Two-sided bounds on the π ionization energies of lumazine

Lumazine, C₆H₄N₄O₂, has the SMILES O=c1[nH]c(=O)c2nccnc2[nH]1, whose order numbers its heavy atoms. It is held planar, with these (y, z) in Å: O1 (1.13, −3.37), C2 (0.58, −2.29), N3 (−0.80, −2.13), C4 (−1.56, −0.94), O5 (−2.77, −0.97), C6 (−0.71, 0.28), N7 (−1.30, 1.48), C8 (−0.50, 2.54), C9 (0.90, 2.41), N10 (1.51, 1.23), C11 (0.69, 0.16), N12 (1.28, −1.09). Hydrogens lie on the outer bisectors, with N–H = 1.01 Å and C–H = 1.09 Å. Ĥ is the Coulomb Hamiltonian of 8 of its 14 valence π electrons (76 electrons in all are frozen) in 8 orbitals: π₄² π₅² π₆² π₇² of Hartree–Fock (RHF) in 6-31G, and the lowest 4 of the 5 virtual π combinations closest to the STO-3G space. Its rounded integrals define a finite-basis problem, not the continuum one. Energies are in eV, with totals counted from E(RHF) = −596.821 Eh. The Fock levels are π₄ −13.83 (22% on N12), π₅ −12.66 (33% on N10), π₆ −11.98 (42% on N3), π₇ −10.04 (23% on C8), π₈ 2.67, π₉ 3.85 (36% on C11), π₁₀ 5.77 (29% on C2) and π₁₁ 7.65 (21% on C2). Percentages are uncertified weights of orbitals on atoms and, below, of vectors in excitations i → a of the RHF determinant (only the largest are listed).

ψ is the lowest of 1764 ¹A′ states (in Cs). Bound the vertical ionization energies I₁ ≤ I₂ ≤ …, counted within each symmetry, to ²A″ states of C₆H₄N₄O₂⁺ in the same orbitals, with trial spaces of up to n + 1 holes and n particles (1h, 2h1p, …) and sharp floors under higher levels. Bounds are rounded outwards. Widths are taken from the printed bounds; other table entries, intermediate steps and diagnostics use unrounded values.

As exceptions, the intervals for I + ε and comparisons between bounds come from the printed numbers. In the tables, the Ritz value θ₁ is an upper bound, and so is rounded up.

A converged Temple bound fixes ψ's energy at −1.5416. Counted from there, Ritz values θ_j are upper bounds on I_j. Let W be the Gram matrix of their residuals, with W₁₁ = σ₁². Let β_m be level m + 1, rounded down after an untimed diagonalization and proved by a Cholesky factorization, so that I_(m+1) ≥ β_m. If θ_m < β_m, the eigenvalues of the m×m matrix θ_j δ_jk − W_jk/√((β_m − θ_j)(β_m − θ_k)) are lower bounds on I₁ to I_m (Lehmann; Temple for m = 1).

²A″ has 2352 states, beginning with 90% π₇ hole, 86% π₆ hole, 86% π₅ hole and 80% π₄ hole, and β₁ = 11.48, β₂ = 12.61 and β₃ = 13.37. The bare π₇ hole has θ = 10.043 + 1.542, and 20% of its variance is from 2h1p terms; its largest part is 8.9% π₅² π₇ → π₈². At 3h2p, θ₁ = 10.091, θ₂ = 11.628, W₁₁ = 2.838, W₂₂ = 4.497 and |W₁₂| = 0.1998. Temple gives I₁ ≥ 10.091 − 2.838/(11.48 − 10.091) ≈ 8.04. For m = 2 the diagonal is 10.091 − 2.838/2.519 = 8.96 and 11.628 − 4.497/0.982 = 7.05, and the coupling 0.1998/√(2.519×0.982) = 0.127, so I₁ ≥ 7.04 and I₂ ≥ 8.97.
space | size | ms | θ₁ | σ₁ | I₁ ≥ (m = 1) | I₁ ≥ (m = 2) | I₁ ≥ (m = 3) | I₂ without β₁ | I₃ without β₂
1h | 4 | 18 | 11.59 | 5.51 | – | – | – | ≤ 13.53 | ≤ 14.21
2h1p | 68 | 19 | 11.11 | 4.93 | −53.47 | – | – | ≤ 12.72 | ≤ 13.74
3h2p | 412 | 31 | 10.10 | 1.68 | 8.04 | 7.04 | 8.46 | [9.02, 11.63] | [9.47, 12.70]
4h3p | 1176 | 260 | 10.05 | 1.12 | 9.16 | 9.55 | 9.65 | [10.55, 11.53] | [10.90, 12.66]
5h4p | 1940 | 1500 | 10.014 | 0.230 | 9.977 | 9.992 | 9.997 | [11.432, 11.491] | [12.551, 12.619]
6h5p | 2284 | 2800 | 10.0125 | 0.105 | 10.0049 | 10.0081 | 10.0091 | [11.4797, 11.4889] | [12.599, 12.619]
At 6h5p, m = 3 is 2.2 times as tight as Temple.

The best bounds, including those from β, compare with Koopmans' theorem (ε is the Fock level, as rounded) as follows, for the distinct tabulated levels enclosed to within 2 eV:
state | largest part | I | width/I | Koopmans' −ε | I + ε
1 ²A″ | 90% π₇ hole | [10.0091, 10.0125] | 0.034% | 10.04 | [−0.0309, −0.0275]
2 ²A″ | 86% π₆ hole | [11.48, 11.4889] | 0.077% | 11.98 | [−0.5000, −0.4911]
3 ²A″ | 86% π₅ hole | [12.61, 12.619] | 0.071% | 12.66 | [−0.050, −0.041]